Sums of squares for a spin-½ chain with XZX, XZ and Z terms

Each site n ∈ ℤ has a spin ½, with Pauli matrices Xₙ, Yₙ, Zₙ, and

H = Σₙ [XₙZₙ₊₁Xₙ₊₂ − 0.5 XₙZₙ₊₁ − Zₙ].

Bound the ground-state energy per site, e, by writing H as a constant plus squares.

Bounds are rounded outwards (lower ones down, upper ones up), but values after ≈ are rounded to the nearest. Gaps come from the printed numbers, unless stated otherwise.

Term by term, e ≥ −2.5. Anticommuting terms do better, with a term shared among its translates where that helps: (X₁Z₂X₃ − Z₁)² = 2 and (−0.25X₁Z₂ − 0.25X₂Z₃)² = 0.125, so e ≥ −√2 − √0.125 ≥ −1.768.

A square A†A has a nonnegative mean, and a Pauli string's lies in [−1, 1]. Write ≃ for equality once summed over translates.
A = 6 − 4Z₂ − X₁Z₂ − X₂Z₃ + 4X₂Z₃X₄ has A†A = 70 + 8X₁ − 48Z₂ − 8X₄ − 12X₁Z₂ − 12X₂Z₃ + 48X₂Z₃X₄ ≃ 70 − 48Z₁ − 24X₁Z₂ + 48X₁Z₂X₃.
The summand of H is then ≃ (1/48) A†A − 35/24, so e ≥ −35/24 ≈ −1.4583.

Matrix-product states of bond dimension χ give e ≤ −1.283 (χ = 2), −1.296 (χ = 4), −1.299 (χ = 8) and −1.300 (χ = 16 to 32). The best product state found has −1.138, which puts the correlation energy at about 0.162. Gaps to −1.300 below are fractions of that.

A semidefinite program finds the best squares built from all strings, of limited length, in a window of sites, with leftover terms of H bounded by their size:

most factors | most sites spanned | window | strings | e ≥ | gap | time
1 | 1 | 4 | 13 | −2.110 | 500% | 0.01 s
1 | 1 | 12 | 37 | −2.110 | 500% | 0.02 s
2 | 2 | 4 | 40 | −1.440 | 86% | 0.03 s
2 | 2 | 10 | 112 | −1.361 | 38% | 0.3 s
2 | 3 | 6 | 100 | −1.354 | 33% | 0.2 s
3 | 3 | 4 | 112 | −1.437 | 85% | 0.1 s
3 | 3 | 6 | 208 | −1.350 | 31% | 2 s
2 | 3 | 10 | 184 | −1.333 | 20% | 2 s

So −1.333 ≤ e ≤ −1.300. The lower bound comes from the row (2, 3, 10), by a separate certificate that is not printed. The row (2, 3, 6) falls from −1.354 to −1.359 when the squares may not use Xₙ anywhere, −1.357 without Yₙ, −1.356 without XₙYₙ₊₁, −1.356 without ZₙXₙ₊₁, −1.355 without YₙXₙ₊₁ and −1.355 without XₙXₙ₊₁. Dropping XₙXₙ₊₂ or XₙZₙ₊₁ alone widens its unrounded gap by under 2%. Other strings, which it uses no more than these, were not tested.

uncertified mean | best row's optimum | trial state
XₙZₙ₊₁Xₙ₊₂ | −0.643 | −0.627
XₙZₙ₊₁ | 0.113 | 0.110
Zₙ | 0.634 | 0.619